Casimir inequalities for a spin-(½, ½, 1) Heisenberg strip with three sites and one octagon per cell

Each cell n ∈ ℤ has spins aₙ, bₙ and cₙ of lengths ½, ½ and 1 (ħ = 1), and

H = Σₙ [aₙ·bₙ + aₙ·bₙ₊₁ + bₙ·cₙ₊₁ + cₙ·aₙ₊₂].

Bound the ground-state energy per cell, e, in exact rationals by adding angular momenta.

Bounds and percentage ranges are rounded outwards (lower ends down, upper ends up), but a fraction's decimal after ≈ is rounded to the nearest. The gap and percentages come from the printed bounds.

Averaged over n, let x = ⟨aₙ·bₙ⟩, y = ⟨aₙ·bₙ₊₁⟩ and z = ⟨bₙ·cₙ₊₁ + cₙ·aₙ₊₂⟩/2, so that e = x + y + 2z. A block here is two groups of spins, with one coupling inside each and one between them. The pairs in a group of total length A add up to [A(A + 1) − Σs(s + 1)]/2, and groups of lengths A ≥ B have a scalar product in [−B(A + 1), AB]. A block's lowest level, averaged over its images under the lattice's symmetries, is a linear inequality on the means, and a linear program combines these.

Single bonds give x ≥ −3/4, y ≥ −3/4 and z ≥ −1, so e ≥ −3/4 − 3/4 − 2 = −7/2 = −3.5.

Blocks of three spins:
- b₁·(a₁ + c₂) ≥ −½×(3/2 + 1), so x + z ≥ −5/4 (the last optimum had −7/4).
- b₂·(a₁ + c₃) ≥ −½×(3/2 + 1), so y + z ≥ −5/4 (was −7/4).
Then e = (x + z) + (y + z) ≥ −5/4 − 5/4 = −5/2 = −2.5. An optimal point is x = −1/2, y = −1/2, z = −3/4. Such blocks of four, five or six gain nothing in x, y and z alone.

All two-group blocks of up to six among nine consecutive spins (ordered a₁, b₁, c₁, a₂, …), with 16 unknowns, give e ≥ −335/136 ≈ −2.4632 from 14 inequalities, a separate certificate that is not printed.

From above, take products of blocks in which two groups at full length are coupled to their least total spin. The projection theorem gives the moments, and a bond between blocks has their product. Periods of 1, 2 and 3 cells were searched.
- Single spins, repeated every two cells: point a₁, b₂, c₂ up and b₁, c₁, a₂ down. Then x = −1/4, y = 1/4 and z = −1/2, so e ≤ −1.
- Pairs, repeated every two cells: couple c₂ with b₁ to total spin ½, pointing down, so that ⟨b₁·c₂⟩ = −1, ⟨cᶻ₂⟩ = −2/3 and ⟨bᶻ₁⟩ = 1/6; likewise c₁ with a₃, pointing up; point a₂ up and b₂ down. Then x = (−1/36 − 1/4)/2 = −5/36, y = 1/12 and z = (−2×1 − 2×1/3)/4 = −2/3, so e ≤ −25/18 ≈ −1.3889.
- Up to five spins, repeated every cell: couple b₁ + a₄ (spin 1) with c₂ to a singlet, so that, for example, ⟨b₁·c₂⟩ = −1. Then x = 0, y = 0 and z = −1, so e ≤ −2.

Numerically, weighted clusters of 10 spins certify e ≥ −2.337 (0.5 s for the best cluster tried), and a matrix-product state of bond dimension 32 certifies e ≤ −2.161 (3 s). The gap between the rational bounds −335/136 (from all two-group blocks) and −2 is 0.463, about 21% of |e| ≈ 2.161. By the numerical bounds, the rational lower bound's own error is 27 to 66% of that gap.

The matrix-product state has x = −0.175, y = −0.159 and z = −0.914 (uncertified). Its excess over −5/2, which includes its own error, is the sum of each inequality's slack times its multiplier:

inequality | slack | multiplier | product
x + z ≥ −5/4 | 0.161 | 1 | 0.161
y + z ≥ −5/4 | 0.177 | 1 | 0.177

These products, from the rounded means, add up to 0.338.

With coupling J on the z bonds, e = x + y + 2Jz. Keep to coupled pairs. Other blocks then matter too:
- a₁·(b₁ + b₂) ≥ −½×(1 + 1), so x + y ≥ −1.
- b₂·(a₁ + a₂ + c₃) ≥ −½×(2 + 1), so x + y + z ≥ −3/2.

J | optimal x, y, z | e ≥
0 to 1/2 | −1/4, −3/4, −1/2 | −1 − J
1/2 to 4 | −1/4, −1/4, −1 | −1/2 − 2J